Delsarte–Yudin bounds for 250 particles on the sphere S⁵ with the Yukawa repulsion exp(−5r)/r

N = 250 classical particles lie on the unit sphere in ℝ⁶, and r is the chord between two. The energy E sums exp(−5r)/r over all 31125 pairs, and E₀ is its minimum.

Bounds are rounded outwards (lower ones down, upper ones up). Gaps come from the printed bounds, and shares of the gap are rounded so that they add up.

Write exp(−5r)/r as f(t), with t = x·y = 1 − r²/2. The zonal polynomials of S⁵ are P₁ = t, P₂ = (6t² − 1)/5, P₃ = (8t³ − 3t)/5, P₄ = (80t⁴ − 48t² + 3)/35, P₅ = (24t⁵ − 20t³ + 3t)/7, P₆ = (112t⁶ − 120t⁴ + 30t² − 1)/21, … By the addition theorem, each structure factor S_k = 1 + (1/125) Σ_pairs P_k(t) is a sum of squares. For h = Σ c_k P_k,
E = 31250 c₀ − 125 h(1) + Σ_pairs (f − h) + 125 Σ_(k≥1) c_k S_k,
so E₀ ≥ 31250 c₀ − 125 h(1) if h ≤ f and c₁, c₂, … ≥ 0.

Where should h touch f? The uniform moments are ⟨t^j⟩ = 0, 1/6, 0, 1/16, 0, 1/32, 0, 7/384, 0, … If S₁ to S_m vanished, a particle's 249 partners would have Σ t^j = 250⟨t^j⟩ − 1 = −1, 122/3, −1, 117/8, −1, 109/16, −1, 683/192, −1, … up to j = m. Rule m, the Gauss or Radau quadrature for these sums, puts w partners at each root t of a polynomial. As f's derivatives are nonnegative, its Hermite interpolant there is an h ≤ f. Each has c_k ≥ 0, and proves E₀ ≥ 125 Σ w f. The last column is the rule's own 1 + Σ w P_(m+1)(t), which no real configuration can make negative. All entries are calculated from the unrounded t and w.
m | polynomial | t (w) | f(t) | lower bound | S_(m+1)
1 | 249t + 1 | −0.004 (249) | 0.0005909 | 18.3 | −49
2 | (t + 1)(744t − 119) | −1 (35.2), 0.160 (213.8) | 2.270×10⁻⁵, 0.001182 | 31.6 | −53
3 | 729t² + 15t − 119 | −0.414 (122.57), 0.394 (126.43) | 0.0001324, 0.003693 | 60.3 | −18
4 | (t + 1)(952t² − 208t − 119) | −1 (8.93), −0.261 (144.76), 0.479 (95.31) | 2.270×10⁻⁵, 0.0002244, 0.005959 | 75.0 | −20
5 | 1784t³ + 120t² − 639t − 15 | −0.622 (52.75), −0.023 (135.73), 0.578 (60.52) | 6.821×10⁻⁵, 0.0005468, 0.01100 | 92.9 | −8.1
6 | (t + 1)(8320t³ − 1656t² − 2496t + 207) | −1 (2.97), −0.500 (74.73), 0.080 (123.78), 0.619 (47.51) | 2.270×10⁻⁵, 0.0001000, 0.0008371, 0.01456 | 100.34 | −7.7
7 | 6920t⁴ + 1400t³ − 3732t² − 420t + 207 | −0.745 (22.56), −0.311 (89.64), 0.197 (100.49), 0.655 (36.31) | 4.703×10⁻⁵, 0.0001885, 0.001400, 0.01898 | 105.98 | −2.5
8 | (t + 1)(8280t⁴ + 40t³ − 4140t² − 12t + 207) | −1 (0.98), −0.667 (33.01), −0.239 (90.65), 0.236 (91), 0.665 (33.36) | 2.270×10⁻⁵, 5.938×10⁻⁵, 0.0002426, 0.001673, 0.02042 | 107.20 | 0.10
At m = 9, 816t⁵ + 840t⁴ − 400t³ − 420t² + 18t + 21 has a root outside (−1, 1). Rule 8 has S₁₀ = 7.7, S₁₁ = −0.087, S₁₂ = −2.3, S₁₃ = 0.068, S₁₄ = 2.9.

For an explicit h of degree 5, round the nodes to −0.6, −0.6, 0, 0, 0.6, 0.6 (doubled where h is tangent). Calculated unrounded and shown to 5 decimals, f's divided differences are
order 0: 0.00007, 0.00007, 0.0006, 0.0006, 0.01277, 0.01277
order 1: 0.00023, 0.00088, 0.00242, 0.02028, 0.08736
order 2: 0.00109, 0.00257, 0.02977, 0.11179
order 3: 0.00248, 0.02266, 0.1367
order 4: 0.01682, 0.09503
order 5: 0.06518
h = 0.00007 + 0.00023(t + 0.6) + 0.00109(t + 0.6)² + 0.00248(t + 0.6)²t + 0.01682(t + 0.6)²t² + 0.06518(t + 0.6)²t²(t − 0.6)
= 0.0006 + 0.00242t − 0.00396t² − 0.0008t³ + 0.05593t⁴ + 0.06518t⁵
= 0.00344 + 0.01434 P₁ + 0.02466 P₂ + 0.03344 P₃ + 0.02447 P₄ + 0.01901 P₅.
Here f − h = (t + 0.6)²t²(t − 0.6)² f⁽⁶⁾(ξ)/720 ≥ 0, h(1) = 0.11936 and E₀ ≥ 92.

Rule 8 violates S₁₁ ≥ 0. Linear programs go further, with h ≤ f proved in interval arithmetic.
degree | k > 8 held at S_k ≈ 0 | nearest shells t (w) with w ≥ 0.01, uncertified | lower bound | next S_k ≤ −0.002 (k ≤ 26) | seconds
11 | 11 | −0.238 (90.61), 0.236 (90.95), 0.665 (33.35) | 107.20 | S₁₂ = −2.4 | 0.07
12 | 12 | −0.132 (61.21), 0.256 (83), 0.668 (32.4) | 107.46 | S₁₃ = −1.2 | 0.08
13 | 11, 12, 13 | −0.054 (47.84), 0.268 (77.09), 0.669 (32) | 107.55 | S₁₄ = −0.060 | 0.07
14 | 11, 12, 13, 14 | −0.051 (47.52), 0.269 (76.84), 0.669 (31.98) | 107.56 | S₁₇ = −0.30 | 0.1
26 | 11, 12, 13, 17 | −0.046 (46.51), 0.269 (76.52), 0.669 (31.97) | 107.56 | – | 0.1

The best of 106 numerical descents has, numerically, 250 inequivalent sites, with t from −0.998 to 0.761. Its verified energy gives 107.56 ≤ E₀ ≤ 109.26. Random positions average 186.98, so the correlation energy (the amount that the upper bound saves) is 77.72. Relative to the correlation energy, the gap is 117% at degree 1, 100% at 2, 63% at 3, 44% at 4, 21% at 5, 11% at 6, 4.2% at 7, 2.7% at 8, 2.7% at 11, 2.3% at 12, 2.2% at 13, 2.2% at 14 and 2.2% at 26.

Of the remaining gap of 1.70, Σ (f − h) supplies 58.7% (all shares are uncertified, and from unrounded values). Here the trial's pairs are assigned to the relaxed optimum's nearest shell in t:
r | partners, relaxed | partners, trial | share of gap
0.813 | 32.0 | 32.95 | 45.4%
1.209 | 76.5 | 73.22 | 9.6%
1.447 | 46.5 | 50.83 | 0.7%
1.623 | 64.2 | 51.04 | 0.1%
1.729 | 2.58 | 19.1 | under 0.1%
1.841 | 26.3 | 20.3 | 1.3%
1.993 | 0.92 | 1.55 | 1.6%
The S_k supply 41.3%, with 8.3% from those that the next table leaves out. Forbidding P_k at degree 26 adds the last column to the relative gap. A 0 means zero within the solvers' tolerance.
k | c_k | relaxed S_k | trial S_k | share of gap | loss
1 | 0.0175 | 0 | 2.7×10⁻⁵ | under 0.1% | 133%
2 | 0.0347 | 0 | 0.0010 | 0.2% | 106%
6 | 0.0290 | 0 | 0.015 | 3.1% | 16%
7 | 0.0148 | 0 | 0.056 | 6.2% | 7.2%
8 | 0.00469 | 0 | 0.42 | 14.7% | 0.80%
9 | 0 | 1.2 | 2.0 | 0% | 0
10 | 0 | 5.5 | 3.0 | 0% | 0
11 | 0.000732 | 0 | 0.71 | 3.8% | 0.038%
12 | 0.00140 | 0 | 0.48 | 5.0% | 0.46%

No slack term can exceed the gap, so a ground state has every r ≥ 0.19 (by interval bounds on the last f − h; the trial's least is 0.691).